How much charge puts SH¹⁶⁺'s 1sσ level at −128?

An electron in ℝ³ has H = −½Δ − λ(16/r_A + 1/r_B) in atomic units, with A and B fixed 0.25 apart. 1sσ is the lowest level with axial angular momentum 0. We enclose the coupling λ at which its energy is −128.

Bounds are rounded outwards (lower ones down, upper ones up), and the denominator ⟨P·WP⟩ is rounded down. Gaps come from the printed bounds.

Put ξ = (r_A+r_B)/0.25, η = (r_B−r_A)/0.25 and ψ = e^(−2ξ)P(ξ,η). Times 2r_Ar_B, the equation becomes LP = λWP, with W = 4.25ξ + 3.75η ≥ 0.5 and
LP = −(ξ²−1)(P_ξξ − 4P_ξ) − 2ξ(P_ξ − 2P) − (1−η²)(P_ηη − 4P) + 2ηP_η.
L is symmetric for the weight e^(−4ξ), under which ξ and η are independent, with ⟨ξ⟩ = 5/4, ⟨ξ²⟩ = 13/8, ⟨η²⟩ = 1/3, ⟨η⁴⟩ = 1/5, ⟨η⁶⟩ = 1/7, ⟨η⁸⟩ = 1/9, ⟨η¹⁰⟩ = 1/11 and ⟨η¹²⟩ = 1/13.

λ is the lowest eigenvalue of this problem, and Temple's bound needs a floor ρ under the second. The values of 1/λ are the eigenvalues of the attraction relative to −½Δ + 128. For one charge Z they are (1/16)Z times 1 (once), 1/2, 1/3, …, from hydrogen's levels at m = 0. By Weyl's inequality, the sum's second is at most A's second plus B's first. So 1/λ₂ ≤ (1)(1/2) + (1/16)(1), and ρ = 16/9 will do. Adding the two top ones already gives λ ≥ 16/17.

L acts as
L(1) = 4 + 4ξ − 4η²,
L(η) = 6η + 4ξη − 4η³,
L(η²) = −2 + 10η² + 4ξη² − 4η⁴,
L(η³) = −6η + 16η³ + 4ξη³ − 4η⁵,
L(η⁴) = −12η² + 24η⁴ + 4ξη⁴ − 4η⁶,
so P = 2 + 4η + 4η² + 3η³ + η⁴ has LP = 8ξ + 6η + 16ξη + 20η² + 16ξη² + 32η³ + 12ξη³ + 8η⁴ + 4ξη⁴ − 12η⁵ − 4η⁶ and WP = 8.5ξ + 7.5η + 17ξη + 15η² + 17ξη² + 15η³ + 12.75ξη³ + 11.25η⁴ + 4.25ξη⁴ + 3.75η⁵.
Then ⟨P·LP⟩/⟨P·WP⟩ ≈ 207.655/210.801, the mean, is between 0.985 and 0.9851, so λ ≤ 0.9851. The residual f = LP − 0.99WP is
−0.415ξ − 1.425η − 0.83ξη + 5.15η² − 0.83ξη² + 17.15η³ − 0.6225ξη³ − 3.1375η⁴ − 0.2075ξη⁴ − 15.7125η⁵ − 4η⁶.
Averaged over η, f² is about 2.594 − 2.369ξ + 1.120ξ², and its exact coefficients give ⟨f²⟩ ≤ 1.46. The variance is at most ⟨f²/W⟩/⟨P·WP⟩, and W ≥ 0.5 puts that under 1.46/(0.5×210.801) ≤ 0.0139. Temple's bound, mean − variance/(ρ − mean), is λ ≥ 0.985 − 0.0139/(16/9 − 0.9851) ≥ 0.967.

Goerisch's device recovers what W ≥ 0.5 wastes: for any polynomial w, ⟨f²/W⟩ ≤ 2⟨fw⟩ − ⟨Ww²⟩ + ⟨(f−Ww)²⟩/0.5. From 2.92 at w = 0, the best w of degrees (0,1) in ξ and η gives 2.75 (λ ≥ 0.9685), (1,2) gives 1.97 (λ ≥ 0.9732), (1,4) gives 0.615 (λ ≥ 0.9813), (2,6) gives 0.437 (λ ≥ 0.9823) and (4,8) gives 0.423 (λ ≥ 0.9824).

At w = 0, dropping any term but the 2 from 2 + 4η + 4η² + 3η³ + η⁴ leaves only λ ≤ 1.13 without 4η, only λ ≤ 1.10 without 4η², [0.25, 1.02] without 3η³ and [0.841, 0.991] without η⁴.

Lehmann's method maximizes Temple's bound over all P of given degrees in ξ and η, still with ρ = 16/9. The small w has the same degrees as P, and the large w, which the gap refers to, one more in ξ and two more in η. Each row raises whichever degree turns out to help more.
degrees | λ ≥ (small w) | λ ≥ (large w) | λ ≤ | gap/λ | time
(0,0) | none | none | 1.444 | – | 2 ms
(0,1) | 0.220 | 0.907 | 1.082 | 18% | 3 ms
(0,2) | 0.905 | 0.970 | 0.999 | 2.9% | 5 ms
(0,3) | 0.9706 | 0.9812 | 0.9859 | 0.48% | 6 ms
(0,4) | 0.98219 | 0.98402 | 0.98459 | 0.058% | 8 ms
(0,5) | 0.983761 | 0.984424 | 0.984516 | 0.0093% | 10 ms
(1,5) | 0.984391 | 0.984457 | 0.984489 | 0.0033% | 40 ms
(1,6) | 0.9844609 | 0.9844825 | 0.9844863 | 0.00039% | 50 ms
(2,6) | 0.9844816 | 0.9844846 | 0.9844859 | 0.00013% | 0.1 s

By scaling, charges 16 and 1 at the distance 0.25λ have the energy (−128)/λ². By the virial theorem, distance times energy falls as they part, so SH¹⁶⁺ at 0.25 has 1sσ below (−128)/0.984486 ≤ −130.0.